The transverse-field Ising model on a 12-site fragment of the simple cubic lattice, at Γ = 4

With Pauli matrices on 12 sites, H = C − Γ Σ Xᵢ and C = Σ J ZᵢZⱼ over 13 bonds:
J = 2 on 2–7, 3–10, 5–7, 8–9, 10–12
J = 1 on 7–8, 9–10
J = −1 on 1–2, 1–5, 3–4, 4–12, 6–9, 8–11
Bound the lowest energy E₀.

Bounds are rounded outwards (lower ones down, upper ones up), and the values g(b) are rounded down before they are summed. Errors come from the printed bounds.

C is least, −18, in 2 configurations, such as {1,2,5,8,10,11} down. So −18 − 12×4 = −66 ≤ E₀ ≤ −48, the energy with every X = 1. Give each site half of its bonds' energy, of size at most ½Σ|J|. Xᵢ anticommutes with that, so E₀ ≥ −2×√(4² + 0.5²) − 2×√(4² + 1²) − 4×√(4² + 1.5²) − 2×√(4² + 2²) − 2×√(4² + 2.5²) ≥ −51.775.

No off-diagonal element is positive, so E₀ ≥ min Hψ/ψ over configurations, for any ψ > 0 (Barta). Take ψ = r^(C/2) with r = 0.8862. If flipping site i raises C by 2bᵢ, then Hψ/ψ = Σ g(bᵢ) with g(b) = −b/2 − 4×0.8862ᵇ, which is at least −4.687 at b = 5, −4.468 at 4, −4.284 at 3, −4.142 at 2, −4.045 at 1, −4 at 0, −4.014 at −1, −4.094 at −2, −4.248 at −3, −4.486 at −4, −4.819 at −5. The worst configuration at 8 of the 19 values of C:
C | configurations | down spins of the worst | Hψ/ψ
−18 | 2 | {1,2,5,8,10,11} | 2g(5) + 2g(4) + 4g(3) + 2g(2) + 2g(1) ≥ −51.82
−16 | 8 | {1,2,5,8,10} | 2g(5) + g(4) + 4g(3) + 3g(2) + g(1) + g(−1) ≥ −51.463
−14 | 18 | {2,5,8,10,11} | 2g(5) + 2g(4) + 2g(3) + g(2) + 4g(1) + g(−2) ≥ −51.294
−6 | 304 | {4,6,7,9} | g(5) + 2g(4) + 2g(3) + g(2) + 2g(1) + g(−2) + 3g(−3) ≥ −51.261
−4 | 464 | {1,2,4,5,8,11} | g(5) + g(4) + 2g(3) + 2g(2) + 2g(1) + g(−2) + 2g(−3) + g(−5) ≥ −51.506
0 | 624 | {6,7,11} | g(5) + 2g(3) + 2g(2) + 4g(−1) + g(−2) + g(−4) + g(−5) ≥ −50.994
6 | 304 | {2,5,7,8,9,10} | 3g(3) + g(2) + 2g(−1) + g(−2) + 2g(−3) + 2g(−4) + g(−5) ≥ −51.403
18 | 2 | {1,4,6,11} | 2g(−1) + 2g(−2) + 4g(−3) + 2g(−4) + 2g(−5) ≥ −51.818
The other 11 values of C give at least −51.457, so Barta's bound is E₀ ≥ −51.82.

The eigenvector certifies −49.80738 ≤ E₀ ≤ −49.80737. It has mean X ≈ 0.96, and weight ≈ 0.0050 on the 2 minima of C. Optimized Barta and Rayleigh bounds, with sizes counted after symmetry, and errors from that upper end relative to the 1.80737 that it gains below −48:
  log ψ ∝ C (1 parameter): −51.814 (111%) and −49.779 (1.6%)
  a weight per bond (5 parameters): −51.645 (102%) and −49.780 (1.5%)
  + ZᵢZⱼ at distance 2 (11 parameters, 0.2 s): −50.066 (14%) and −49.80671 (0.037%)
  + all ZᵢZⱼ (26 parameters, 0.3 s): −49.918 (6.1%) and −49.80725 (<0.01%)
  + any function of each bᵢ (28 parameters, 0.3 s): −49.855 (2.6%) and −49.80734 (<0.01%)
Minimizing ⟨H⟩ subject only to ⟨O†O⟩ ≥ 0 needs no enumeration. It gives −49.855 (2.6%; 83 moments) with O spanned by 1 and single Paulis, −49.855 (2.6%; 137 moments) with bond ZZ too and −49.80784 (0.026%; 616 moments, 0.5 s) with all bond strings.

The two simple lower bounds at other fields, each retuned:
Γ | anticommutation ≥ | r | Barta ≥ | E₀ ≤
0.25 | −18.32 | 0.495 | −18.54 | −18.16
1 | −22.14 | 0.6921 | −22.45 | −20.49
3 | −40.85 | 0.8544 | −40.93 | −38.46
10 | −121.59 | 0.9515 | −121.59 | −120.70